Handy–Bessis bounds for a superconducting island with Josephson energy −10 cos φ − cos 2φ − sin 2φ

A superconducting island has H = 4n² + V in units of its charging energy e²/2C, with V = −10 cos φ − cos 2φ − sin 2φ. The phase φ has period 2π, and n = −i d/dφ counts Cooper pairs, with no cut-off. V has a local minimum of −11.1 at φ ≈ 0.138; a local maximum of 9.29 at φ ≈ 2.86. Bound the lowest level, E₀.

Bounds, including derived ones, are rounded outwards (lower ones down, upper ones up). Widths come from the printed numbers.

The lowest state has no node, so cₜ = ∫ψ cos tφ dφ and sₜ = ∫ψ sin tφ dφ are the moments of a positive measure. For a test function h, (H − E)h = R with
  R = −4h″ + (−10 cos φ − cos 2φ − sin 2φ − E)h.
At E = E₀, ∫Rψ dφ = 0. Taking h = cos tφ and sin tφ gives
  −0.5cₜ₊₂ − 5cₜ₊₁ + [4t² − E]cₜ − 5cₜ₋₁ − 0.5cₜ₋₂ − 0.5sₜ₊₂ + 0.5sₜ₋₂ = 0
  0.5cₜ₊₂ − 0.5cₜ₋₂ − 0.5sₜ₊₂ − 5sₜ₊₁ + [4t² − E]sₜ − 5sₜ₋₁ − 0.5sₜ₋₂ = 0
With c₀ = 1, in terms of E, c₁, s₁ and c₂,
  s₂ = −E − 10c₁ − c₂
  s₃ = −5 + 5E + 53c₁ − Ec₁ + 4s₁ − Es₁
  c₃ = −5 − 5E − 46c₁ − Ec₁ − 5s₁ + Es₁ − 10c₂
  s₄ = 49 − 16E + E² − 200c₁ + 20Ec₁ + 50c₂
  c₄ = 66E − E² + 650c₁ − 10Ec₁ + 50s₁ − 10Es₁ + 82c₂ − 2Ec₂

Their Toeplitz matrix must be positive. Where that fails, some h has R > 0, which the integral above forbids at E₀. At E = −7.5,
  h = 3.4 + 2 cos φ + cos 2φ + 0.3 sin 2φ
  h″ = −2 cos φ − 4 cos 2φ − 1.2 sin 2φ
  R = 14.85 − 17 cos φ − 2.5 sin φ + 10.1 cos 2φ + 3.65 sin 2φ − 6 cos 3φ − 2.5 sin 3φ − 0.35 cos 4φ − 0.65 sin 4φ
R is positive, with minimum 1.2 at φ ≈ 0.132. As h > 0 too, the local energy E + R/h exceeds E, and E₀ > −7.5 (Barta).
At E = −6.27,
  h = 186.6 + 222 cos φ + 17.4 sin φ + 60 cos 2φ + 12.7 sin 2φ + 10 cos 3φ + 4.5 sin 3φ + cos 4φ + sin 4φ
  h″ = −222 cos φ − 17.4 sin φ − 240 cos 2φ − 50.8 sin 2φ − 90 cos 3φ − 40.5 sin 3φ − 16 cos 4φ − 16 sin 4φ
  R = 23.632 − 13.01 cos φ + 15.648 sin φ − 11.4 cos 2φ − 13.271 sin 2φ + 15.4 cos 3φ + 2.015 sin 3φ − 3.38 cos 4φ + 11.42 sin 4φ − 7.75 cos 5φ − 12.25 sin 5φ − sin 6φ
R is positive, with minimum 0.81 at φ ≈ −0.937. Also h > 0, so E₀ > −6.27.
At E = −4,
  h = −2 − 4 cos φ − cos 2φ − 0.2 sin 2φ
  h″ = 4 cos φ + 4 cos 2φ + 0.8 sin 2φ
  R = 12.6 − 5 cos φ + 3 sin φ + 2 cos 2φ − 2 sin 2φ + 7 cos 3φ + 3 sin 3φ + 0.4 cos 4φ + 0.6 sin 4φ
R is positive, with minimum 0.93 at φ ≈ −0.911. Here h changes sign at φ ≈ −1.92 and 1.83. Kept only where h < 0, so that hR < 0, the test function is a trial state of energy below E, so E₀ < −4.
At E = −6.18,
  h = −182 − 224 cos φ − 15.4 sin φ − 60 cos 2φ − 13.7 sin 2φ − 10 cos 3φ − 4 sin 3φ − cos 4φ − sin 4φ
  h″ = 224 cos φ + 15.4 sin φ + 240 cos 2φ + 54.8 sin 2φ + 90 cos 3φ + 36 sin 3φ + 16 cos 4φ + 16 sin 4φ
  R = 32.09 − 33.62 cos φ + 13.028 sin φ + 22.2 cos 2φ − 24.866 sin 2φ − 12.5 cos 3φ + 24.48 sin 3φ + 2.97 cos 4φ − 13.33 sin 4φ + 8 cos 5φ + 12 sin 5φ + sin 6φ
R is positive, with minimum 0.23 at φ ≈ −0.426. Here h < 0, so the local energy E + R/h is below E, and E₀ < −6.18.
The table has the best bounds found as more moments are used, each with an exactly checked h. Diagonalization guides the search for E. The interval's width is relative to the first excitation energy, E₁ − E₀ ≈ 8.71.

moments up to | matrix size | E₀ | width | seconds
harmonic 2 | 3 | [−11.2, 9.4] | 2.4 | 0.03
harmonic 4 | 5 | [−7.2, −4.7] | 0.29 | 0.03
harmonic 6 | 7 | [−6.255, −6.196] | 0.0068 | 0.05
harmonic 8 | 9 | [−6.22632, −6.22577] | 6.3×10⁻⁵ | 0.07
harmonic 10 | 11 | [−6.2260496, −6.2260469] | 3.1×10⁻⁷ | 0.1
harmonic 12 | 13 | [−6.22604826, −6.22604824] | 2.3×10⁻⁹ | 0.1

Perturbation theory about the free island multiplies its lowest state by 1 + h₁ + h₂ + …, with
  h₁ = (40 cos φ + cos 2φ + sin 2φ)/16
  h₂ = (3600 cos φ + 3600 sin φ + 7200 cos 2φ + 400 cos 3φ + 400 sin 3φ + 9 sin 4φ)/9216
Its partial sums, of the terms as rounded, compare with the best bounds on E₀ as follows.

order | energy term | sum | (sum − nearer bound)/(E₁ − E₀)
0 and 1 | 0 | 0 | 0.71
2 | −201/16 ≈ −12.56 | −12.56 | −0.73
3 | −75/32 ≈ −2.34 | −14.90 | −1.0
4 | ≈ 33.75 | 18.85 | 2.9
5 | ≈ 18.43 | 37.28 | 5.0
6 | ≈ −189.32 | −152.04 | −17

Let E* be the lowest level for V = −10 cos φ − 0.5 cos 2φ − sin 2φ. With test functions h,
  R = −4h″ + (−10 cos φ − 0.5 cos 2φ − sin 2φ − E)h
  −0.25cₜ₊₂ − 5cₜ₊₁ + [4t² − E]cₜ − 5cₜ₋₁ − 0.25cₜ₋₂ − 0.5sₜ₊₂ + 0.5sₜ₋₂ = 0
  0.5cₜ₊₂ − 0.5cₜ₋₂ − 0.25sₜ₊₂ − 5sₜ₊₁ + [4t² − E]sₜ − 5sₜ₋₁ − 0.25sₜ₋₂ = 0
  s₂ = −E − 10c₁ − 0.5c₂
  s₃ = −8 + 4E + 45.6c₁ − 1.6Ec₁ + 2.6s₁ − 0.8Es₁ − 6c₂
  c₃ = −4 − 8E − 76.2c₁ − 0.8Ec₁ − 7.2s₁ + 1.6Es₁ − 8c₂
At E = −7,
  h = 3.5 + 2 cos φ + cos 2φ + 0.3 sin 2φ
  h″ = −2 cos φ − 4 cos 2φ − 1.2 sin 2φ
  R = 14.1 − 18.5 cos φ − 2.5 sin φ + 11.25 cos 2φ + 3.4 sin 2φ − 5.5 cos 3φ − 2.5 sin 3φ − 0.1 cos 4φ − 0.575 sin 4φ
R is positive, with minimum 0.72 at φ ≈ 0.184. Also h > 0, so E* > −7.
At E = −4,
  h = −2 − 4 cos φ − cos 2φ − 0.2 sin 2φ
  h″ = 4 cos φ + 4 cos 2φ + 0.8 sin 2φ
  R = 12.35 − 6 cos φ + 3 sin φ + cos 2φ − 2 sin 2φ + 6 cos 3φ + 3 sin 3φ + 0.15 cos 4φ + 0.55 sin 4φ
R is positive, with minimum 1.3 at φ ≈ −0.854. Here h changes sign at φ ≈ −1.92 and 1.83, so E* < −4.
Moments up to harmonic 12 put E* in [−6.02848838, −6.02848836], and E* − E₀ in [0.19755986, 0.19755990].